The monomer–dimer gas on a three-dimensional net with coordination 6 and 8

The infinite net has sites A, B and C in each cell (r₁,r₂,r₃). The bonds are A–B, A–B(1,0,0), A–C, A–C(0,0,−1), A–C(1,0,−1), A–C(0,−1,−1), B–C, B–C(−1,0,0), B–C(0,1,0), B–C(0,0,−1) and their translates, where a bare letter means cell 0. Dimers cover bonds, no two sharing a site, with activity z = 1. Bound the pressure p = lim (ln Z)/N per site.

Bounds are rounded outwards (lower ones down, upper ones up). Gaps and percentages come from the printed numbers.

By Heilmann–Lieb the matching polynomial's roots are real, with squares x ≤ 4(8 − 1) = 28. So p is the mean of g(x) = ½ ln(1 + x), whose derivatives alternate in sign. By Godsil, ⟨xᵏ⟩ counts closed walks of length 2k on the tree of self-avoiding paths.

From A or B, the paths of 1, 2, … steps number 6, 38, 198, 1124, 5950, and the closed walks of 2, 4, … steps 6, 6² + 2×5 + 4×7 = 74, 6³ + 2×6×38 + 2×5² + 4×7² + 198 = 1116, then 18496 and 324068.
From C, the paths of 1, 2, … steps number 8, 40, 240, 1236, 6912, and the closed walks of 2, 4, … steps 8, 8² + 8×5 = 104, 8³ + 2×8×40 + 8×5² + 240 = 1592, then 26556 and 466984.
With four rings of 3 bonds per cell, the mean first departs from that on the tree of all non-reversing paths at k = 3: 3848/3 − 6×4/3 = 3824/3.

For k = 0, 1, …, the moments mₖ = ⟨xᵏ⟩ begin 1, 20/3, 84, 3824/3, 63548/3, 1115120/3, 6764080, 126334448. The means of (28 − x)xᵏ begin 64/3, 308/3, 3232/3, 14508, 221408, 10931120/3.

A Gauss, Radau or Lobatto rule replaces the spectrum by a few weighted nodes with the same moments up to order K, fixing none, one or both ends of x's range as nodes. The others are the roots of a polynomial that is orthogonal under the weight which vanishes at those ends. The rule integrates a Hermite interpolant of g, whose remainder has one sign, so rules with a node at 0 give lower bounds and the others upper bounds.
K = 1: Lobatto gives (16/21) g(0) + (5/21) g(28), so p ≥ 0.400.
   Gauss gives g(20/3), so p ≤ 1.019.
K = 2: Radau gives (89/189) g(0) + (100/189) g(63/5), so p ≥ 0.690.
   Radau gives 0.9200 g(77/16) + (89/1113) g(28) ≈ 0.810 + 0.135, so p ≤ 0.945.
K = 3: Lobatto gives 0.41248 g(0) + 0.55887 g(808/77) + 0.028649 g(28) ≈ 0 + 0.682 + 0.048, so p ≥ 0.730.
   Gauss, from the roots of 89x² − 1608x + 3244, gives 0.6761 g(2.314) + 0.3239 g(15.75) ≈ 0.4050 + 0.4564, so p ≤ 0.862.
K = 4: Radau, from the roots of 811x² − 19207x + 86945, gives 0.3108 g(0) + 0.47466 g(6.0957) + 0.2145 g(17.59) ≈ 0 + 0.4650 + 0.3135, so p ≥ 0.778.
   Radau, from the roots of 6999x² − 111880x + 184973, gives 0.62040 g(1.8727) + 0.3690 g(14.11) + 0.01064 g(28) ≈ 0.3273 + 0.5010 + 0.0179, so p ≤ 0.847.
K = 5: Lobatto, from the roots of 184973x² − 3994464x + 15777087, gives 0.28467 g(0) + 0.45625 g(5.204) + 0.25512 g(16.39) + 0.0039577 g(28) ≈ 0 + 0.416 + 0.364 + 0.007, so p ≥ 0.787.
   Gauss, from the roots of 81067x³ − 2366388x² + 16757513x − 16273564, gives 0.498342 g(1.15075) + 0.35078 g(9.3175) + 0.15088 g(18.722) ≈ 0.19082 + 0.40933 + 0.22494, so p ≤ 0.826.

Gaps are relative to the last row's midpoint, p ≈ 0.810, and K = 9 is skipped.
K | p ≥ | p ≤ | gap/p
6 | 0.799 | 0.821 | 2.7%
7 | 0.802 | 0.815 | 1.6%
8 | 0.8061 | 0.8133 | 0.89%
10 | 0.8082 | 0.8108 | 0.32%
These rules and 10 exact moments took 3 s. The Mayer series begins 10/3 − 21 + 1912/9 − 15887/6 ≈ −2453, with growing terms. Over a range of z, K = 8 gives:
z | p ≥ | p ≤
1/4 | 0.40375 | 0.40392
1/2 | 0.5877 | 0.5892
1 | 0.8061 | 0.8133
2 | 1.050 | 1.073
4 | 1.311 | 1.363
10 | 1.672 | 1.780

The covered share of the sites is ρ = ⟨zx/(1 + zx)⟩. Its derivatives in x alternate too, and the rules without the top node are Padé approximants. These are the first few.
ρ ≤ 20z/(3 + 20z) ≤ 0.8696
ρ ≥ 100z/(15 + 189z) ≥ 0.4901
ρ ≤ (1780z + 9732z²)/(267 + 4824z + 9732z²) ≤ 0.7767
ρ ≥ (16220z + 179768z²)/(2433 + 57621z + 260835z²) ≥ 0.6107
ρ ≤ (1621340z + 26898876z² + 48820692z³)/(243201 + 7099164z + 50272539z² + 48820692z³) ≤ 0.7267
K = 10 gives 0.679 ≤ ρ ≤ 0.692. The Bethe approximation, which ignores rings, gives p ≈ 0.8112, and that lies 0.049% of p above the upper bound.